The Neumann gap of a polyomino of 17 squares

· A B C D ·
E F G H I J
· K L M N ·
O P Q · · ·

With ∂ψ/∂n = 0 on the boundary of these 17 unit squares, the continuum −∇² has λ₁ = 0. Bound λ₂. How good are the upper bounds from its area and moments?

Bounds are rounded outwards (lower ones down, upper ones up). Widths and ratios come from the printed bounds.

Let m be the mean of ψ on a square. Over adjacent pairs, Σ(m − m′)² ≤ ∫|∇ψ|², and the variance within the squares is at most ∫|∇ψ|²/π². Adding the variances between and within them gives 1/λ₂ ≤ 1/a + 1/π², where a is the gap of the squares' graph Laplacian.

Dropping AF, CH, DI, KL, LM, MN and PQ leaves a tree. Join every pair of squares by its path. By Cauchy–Schwarz, 17/a is at most the largest total length of the paths through one link.

link | smaller side | sizes | each side's summed distances to it | total length
FG | EFKOP | 5, 12 | 7, 22 | 5×12 + 12×7 + 5×22 = 254
GH | HIJMN | 5, 12 | 6, 23 | 5×12 + 12×6 + 5×23 = 247
BG | ABCD | 4, 13 | 4, 26 | 4×13 + 13×4 + 4×26 = 208
FK | KOP | 3, 14 | 3, 35 | 3×14 + 14×3 + 3×35 = 189
HI | IJN | 3, 14 | 2, 36 | 3×14 + 14×2 + 3×36 = 178
KP | OP | 2, 15 | 1, 49 | 2×15 + 15×1 + 2×49 = 143
BC | CD | 2, 15 | 1, 40 | 2×15 + 15×1 + 2×40 = 125
GL | LQ | 2, 15 | 1, 31 | 2×15 + 15×1 + 2×31 = 107
OP | O | 1, 16 | 0, 64 | 16 + 64 = 80
CD | D | 1, 16 | 0, 55 | 16 + 55 = 71
IJ | J | 1, 16 | 0, 51 | 16 + 51 = 67
IN | N | 1, 16 | 0, 51 | 16 + 51 = 67
LQ | Q | 1, 16 | 0, 46 | 16 + 46 = 62
AB | A | 1, 16 | 0, 42 | 16 + 42 = 58
EF | E | 1, 16 | 0, 40 | 16 + 40 = 56
HM | M | 1, 16 | 0, 40 | 16 + 40 = 56

So a ≥ 17/254 and λ₂ ≥ 0.0664. The full Laplacian has the diagonal (2, 3, 3, 2, 1, 4, 4, 4, 4, 1, 3, 4, 3, 2, 1, 3, 2). With 0.289 taken off it, the pivots are 1.71, 2.13, 2.24, 1.26, 0.711, 1.51, 1.90, 2.01, 1.68, 0.115, −0.972, 16.3, 4.13, 1.87, 0.711, 0.801, 0.0011. Only K's is negative, so a > 0.289 and λ₂ ≥ 0.280. From above, try a bilinear ψ with these corner values:

  ·   3   1  −6 −14 −16   ·
 11   7   2  −5 −13 −18 −21
 10  10   7  −2 −11 −17 −21
 24  18  12   4 −10 −14   ·
 23  21  15  12   ·   ·   ·

Summed from A to Q, ∫|∇ψ|² = (120 + 300 + 390 + 84 + 46 + 196 + 484 + 472 + 196 + 76 + 384 + 616 + 892 + 178 + 118 + 270 + 388)/6 = 2605/3, ∫ψ² = (438 + 294 + 3444 + 8412 + 3268 + 1618 + 250 + 2398 + 7930 + 13378 + 5160 + 1300 + 1252 + 6172 + 16696 + 9936 + 4348)/36 = 43147/18 and ∫ψ = −3/4. Without its mean, ψ gives λ₂ ≤ 0.363. On triangles of diameter h, Crouzeix–Raviart elements with Liu's correction, and conforming linear ones, give these lower and upper bounds:

h | edges | lower | upper | width/upper | time
1 | 113 | 0.309 | 0.361 | 14% | 9 ms
1/2 | 430 | 0.323 | 0.343 | 5.8% | 20 ms
1/4 | 1676 | 0.3289 | 0.3363 | 2.2% | 60 ms
1/8 | 6616 | 0.3310 | 0.3339 | 0.87% | 0.3 s (also bounding λ₃ to λ₆)

From the picture's lower left corner, the centroid is (93/34, 73/34), the variances of x and y are 7441/3468 and 3937/3468, and their covariance is 126/289. So 3x + y, less its mean, gives λ₂ ≤ 0.434, which is 1.3 times the table's 0.3339. The disc of equal area (Szegő–Weinberger) gives 1.8412²π/17 ≤ 0.627, or 1.9 times.